Three-index conditions on a few orbitals: the cyclobutadiene radical cation (C₄H₄⁺), (7e, 8o)

The model geometry is planar D2h, with these bond lengths in Å: C1–C2, C3–C4 1.38; C1–C4, C2–C3 1.50; C1–H1, C2–H2, C3–H3, C4–H4 1.09. Angle: H1–C1–C2 135°. H is the Coulomb Hamiltonian of 7 electrons in the 8 natural orbitals of a ²B₂g CASSCF/cc-pVDZ solution, with 10 inner orbitals (3 ag, 2 b₃g, 2 b₁u, 3 b₂u) kept full. This finite model is defined by its integrals in double precision, and its lower bounds say nothing about the continuum.

Orbitals (D2h labels; main atomic weights):
1 (ag): σ(C1–C2, C3–C4); C 2p 88%, C 2s 11%
2 (b₁u): σ(C1–C2, C3–C4); C 2p 70%, C 2s 27%
3 (b₃u): π(C–C); C 2p 99%
4 (b₂g), 5 (b₁g): mixed π; C 2p 99%
6 (au): π*(C–C); C 2p 99%
7 (b₂u): σ*(C1–C2, C3–C4); C 2p 56%, C 2s 40%
8 (b₃g): σ*(C1–C2, C3–C4); C 2p 61%, C 2s 37%

The determinant Φ with occupations |22210000⟩ and unpaired spins up lies at −153.4202 hartree. E is H's lowest doublet eigenvalue, in millihartree (mEh) from there, and −E will be called the correlation energy. On which orbitals must T1 and T2′ be imposed to mend the DQG lower bound?

Energy bounds are rounded outwards (lower ones down, upper ones up). The gaps and percentages that follow come from the printed numbers.

⟨H⟩ is linear in the one- and two-electron density matrices (the moments), so its minimum under conditions that every state obeys is a lower bound, here certified in interval arithmetic. The minimizing moments are called the optimum. With annihilators a, occupations n = a†a and their total N, ⟨B†B⟩ ≥ 0 for any linear combination B of monomials aa (D), a†a† (Q) or a†a (G). For aaa (T1) or a†aa (T2), the three-electron terms cancel in ⟨B†B + BB†⟩ ≥ 0. T2′ is ⟨B†B + CC†⟩ ≥ 0, where C is of type a†aa and B adds single annihilators to it. With S_z = S = 1/2, the sum rules are ⟨X(N↑ − 4)⟩ = ⟨X(N↓ − 3)⟩ = ⟨XS₊⟩ = 0 for X = 1 or a†a.

Full CI (294 ²B₂g functions) gives a state Ψ with the leading weights |22210000⟩ 0.939, |22101100⟩ 0.016, |22012000⟩ 0.013, |11210011⟩ 0.0043, |12111010⟩ 0.0040, |21111001⟩ 0.0034 and occupations 1.980, 1.979, 1.941, 0.975, 0.055, 0.030, 0.021, 0.019. Ψ proves E ≤ −90.051 and is numerically exact, so a lower bound's gap to that is its own slack. DQG gives E ≥ −97.03 in 0.2 s, a gap of 6.979 mEh, or 7.8% of the correlation energy.

Restricted to k orbitals, T1 and T2′ are matrices with one row for each operator, or C(2k,3) + 2k C(2k,2) + 2k rows. The DQG optimum, with (uncertified) occupations 1.978, 1.974, 1.927, 0.959, 0.083, 0.035, 0.024, 0.019, violates them by over 10⁻⁵ on 3 of the 28 pairs, 27 of the 56 triples and 60 of the 70 quadruples of orbitals. An eigenvalue is the least value of a condition's mean square over B with coefficients of norm 1. Each line below adds the conditions on one of the most violated sets to DQG, or on all sets of a size at once, as separate matrices.
orbitals | rows | lowest eigenvalue | E ≥ | DQG gap closed
{4,6} | 32 | −0.0024 | −96.99 | 0.6%
{2,3} | 32 | −0.0019 | −97.02 | 0.1%
{3,4,6} | 116 | −0.0039 | −96.95 | 1.1%
{3,5,6} | 116 | −0.0034 | −96.92 | 1.6%
{2,3,5} | 116 | −0.0032 | −97.01 | 0.3%
{3,4,5,6} | 288 | −0.0070 | −96.18 | 12%
{1,2,5,6} | 288 | −0.0043 | −96.82 | 3.0%
{1,3,4,6} | 288 | −0.0039 | −96.95 | 1.1%
{2,3,4,6} | 288 | −0.0039 | −96.94 | 1.3%
all pairs | 896 | – | −96.99 | 0.6%
all triples | 6496 | – | −96.71 | 4.6%

Now grow the best of those quadruples, 3 [π(C–C)], 4, 5 [mixed π] and 6 [π*(C–C)], by adding each time the orbital that exposes the lowest eigenvalue. The DQG optimum violates T1 on the set. For B = a₆↑a₄↑a₃↑ (braces are anticommutators), {B†, B} = n₃↑n₄↑n₆↑ + (1−n₃↑)(1−n₄↑)(1−n₆↑) = 1 − n₃↑ − n₄↑ − n₆↑ + n₃↑n₄↑ + n₃↑n₆↑ + n₄↑n₆↑ has the rounded mean 0.000 in Ψ, but −0.004 in that optimum.
The DQG optimum violates T2′ on the set. For B = a†₄↓a₆↑a₄↑, {B†, B} = n₄↑(1−n₄↓)n₆↑ + (1−n₄↑)n₄↓(1−n₆↑) = n₄↓ − n₄↑n₄↓ + n₄↑n₆↑ − n₄↓n₆↑ has the mean 0.005 in Ψ, but −0.002 in that optimum. With 288 rows on {3,4,5,6} (0.3 s), E ≥ −96.18: 12% of the DQG gap is closed.

Adding orbital 1, 2, 7 or 8 would expose an eigenvalue of −0.0020, −0.0015, −0.0022 or −0.00074, so 7 [σ*(C1–C2, C3–C4)] is next. The previous optimum violates T1 on the enlarged set. Take B₁ = a₇↓a₇↑a₅↓, B₂ = a₆↓a₄↑a₃↓ and B₃ = a₅↓a₃↓a₃↑, with {B₁†, B₂} = 0.
rounded mean of | Ψ | optimum
{B₁†, B₁} = n₅↓n₇↑n₇↓ + (1−n₅↓)(1−n₇↑)(1−n₇↓) = 1 − n₅↓ − n₇↑ − n₇↓ + n₅↓n₇↑ + n₅↓n₇↓ + n₇↑n₇↓ | 0.95725 | 0.95492
{B₂†, B₂} = n₃↓n₄↑n₆↓ + (1−n₃↓)(1−n₄↑)(1−n₆↓) | 0.01076 | 0.01306
{B₃†, B₃} = n₃↑n₃↓n₅↓ + (1−n₃↑)(1−n₃↓)(1−n₅↓) | 0.00288 | 0.00264
{B₁†, B₃} = [n₅↓ + (1−n₅↓)]a†₇↑a†₇↓a₃↓a₃↑ = a†₇↑a†₇↓a₃↓a₃↑ | −0.00722 | −0.01690
{B₂†, B₃} = −[n₃↓ + (1−n₃↓)]a†₄↑a†₆↓a₅↓a₃↑ = −a†₄↑a†₆↓a₅↓a₃↑ | 0.00478 | 0.00577
For B = B₁ − 17B₂ + 38B₃, the last column gives ⟨B†B + BB†⟩ = 0.95492 + 289×0.01306 + 1444×0.00264 − 76×0.01690 − 1292×0.00577 = −0.19782, against 1.50113 in Ψ.
The previous optimum violates T2′ on the enlarged set. Take B₁ = a†₅↓a₇↓a₅↑ and B₂ = a†₃↓a₇↓a₃↑.
rounded mean of | Ψ | optimum
{B₁†, B₁} = n₅↑(1−n₅↓)n₇↓ + (1−n₅↑)n₅↓(1−n₇↓) = n₅↓ − n₅↑n₅↓ + n₅↑n₇↓ − n₅↓n₇↓ | 0.0159 | 0.0187
{B₂†, B₂} = n₃↑(1−n₃↓)n₇↓ + (1−n₃↑)n₃↓(1−n₇↓) | 0.0058 | 0.0010
{B₁†, B₂} = [n₇↓ + (1−n₇↓)]a†₃↓a†₅↑a₅↓a₃↑ = a†₃↓a†₅↑a₅↓a₃↑ | −0.0052 | −0.0056
In the last column the cross term's size exceeds the Cauchy–Schwarz limit √(0.0187×0.0010) = 0.0043. For B = B₁ + 3B₂, ⟨B†B + BB†⟩ = 0.0187 + 9×0.0010 − 6×0.0056 = −0.0059, against 0.0369 in Ψ. With 580 rows on {3,4,5,6,7} (0.3 s), E ≥ −96.11: 13% of the DQG gap is closed.

Adding orbital 1, 2 or 8 would expose an eigenvalue of −0.0030, −0.0019 or −0.0028, so 1 [σ(C1–C2, C3–C4)] is next. The previous optimum violates T1 on the enlarged set. Take B₁ = a₇↓a₆↓a₅↓ and B₂ = a₆↓a₃↓a₁↓.
rounded mean of | Ψ | optimum
{B₁†, B₁} = n₅↓n₆↓n₇↓ + (1−n₅↓)(1−n₆↓)(1−n₇↓) = 1 − n₅↓ − n₆↓ − n₇↓ + n₅↓n₆↓ + n₅↓n₇↓ + n₆↓n₇↓ | 0.9526 | 0.9468
{B₂†, B₂} = n₁↓n₃↓n₆↓ + (1−n₁↓)(1−n₃↓)(1−n₆↓) | 0.0013 | 0.0000
{B₁†, B₂} = −[n₆↓ + (1−n₆↓)]a†₅↓a†₇↓a₃↓a₁↓ = −a†₅↓a†₇↓a₃↓a₁↓ | 0.0219 | 0.0204
In the last column B₂ has a mean square of about zero, which by Cauchy–Schwarz leaves no room for such a cross term. For B = B₁ − 29B₂, ⟨B†B + BB†⟩ = 0.9468 + 841×0.0000 − 58×0.0204 = −0.2364, against 0.7757 in Ψ.
The previous optimum violates T2′ on the enlarged set. Take B₁ = a†₁↑a₆↓a₅↓ and B₂ = a†₇↑a₆↓a₃↓.
rounded mean of | Ψ | optimum
{B₁†, B₁} = (1−n₁↑)n₅↓n₆↓ + n₁↑(1−n₅↓)(1−n₆↓) = n₁↑ − n₁↑n₅↓ − n₁↑n₆↓ + n₅↓n₆↓ | 0.9559 | 0.9506
{B₂†, B₂} = n₃↓n₆↓(1−n₇↑) + (1−n₃↓)(1−n₆↓)n₇↑ | 0.0021 | 0.0006
{B₁†, B₂} = [n₆↓ + (1−n₆↓)]a†₅↓a†₇↑a₃↓a₁↑ = a†₅↓a†₇↑a₃↓a₁↑ | −0.0342 | −0.0357
In the last column the cross term's size exceeds the Cauchy–Schwarz limit √(0.9506×0.0006) = 0.0239. For B = B₁ + 19B₂, ⟨B†B + BB†⟩ = 0.9506 + 361×0.0006 − 38×0.0357 = −0.1894, against 0.4144 in Ψ. With 1,024 rows on {1,3,4,5,6,7} (0.6 s), E ≥ −96.01: 15% of the DQG gap is closed.

Adding orbital 2 or 8 would expose an eigenvalue of −0.0044 or −0.0033, so 2 [σ(C1–C2, C3–C4)] is next. With 1,652 rows on {1,2,3,4,5,6,7} (1.0 s), E ≥ −95.10: 28% of the DQG gap is closed.

Orbital 8 [σ*(C1–C2, C3–C4)] comes last. With 2,496 rows on {1,2,3,4,5,6,7,8} (2.5 s), E ≥ −90.344: 96% of the DQG gap is closed, and 0.293 mEh (0.33% of the correlation energy) is left.

Leaving one orbital out loses part of the full gain, from DQG to T1 and T2′ on all orbitals:
orbital | occupation in Ψ | E ≥ | share of the full gain lost
1 [σ(C1–C2, C3–C4)] | 1.980 | −95.15 | 72%
2 [σ(C1–C2, C3–C4)] | 1.979 | −95.21 | 73%
3 [π(C–C)] | 1.941 | −94.75 | 66%
4 [mixed π] | 0.975 | −93.23 | 43%
5 [mixed π] | 0.055 | −94.75 | 66%
6 [π*(C–C)] | 0.030 | −95.17 | 72%
7 [σ*(C1–C2, C3–C4)] | 0.021 | −95.12 | 71%
8 [σ*(C1–C2, C3–C4)] | 0.019 | −95.10 | 71%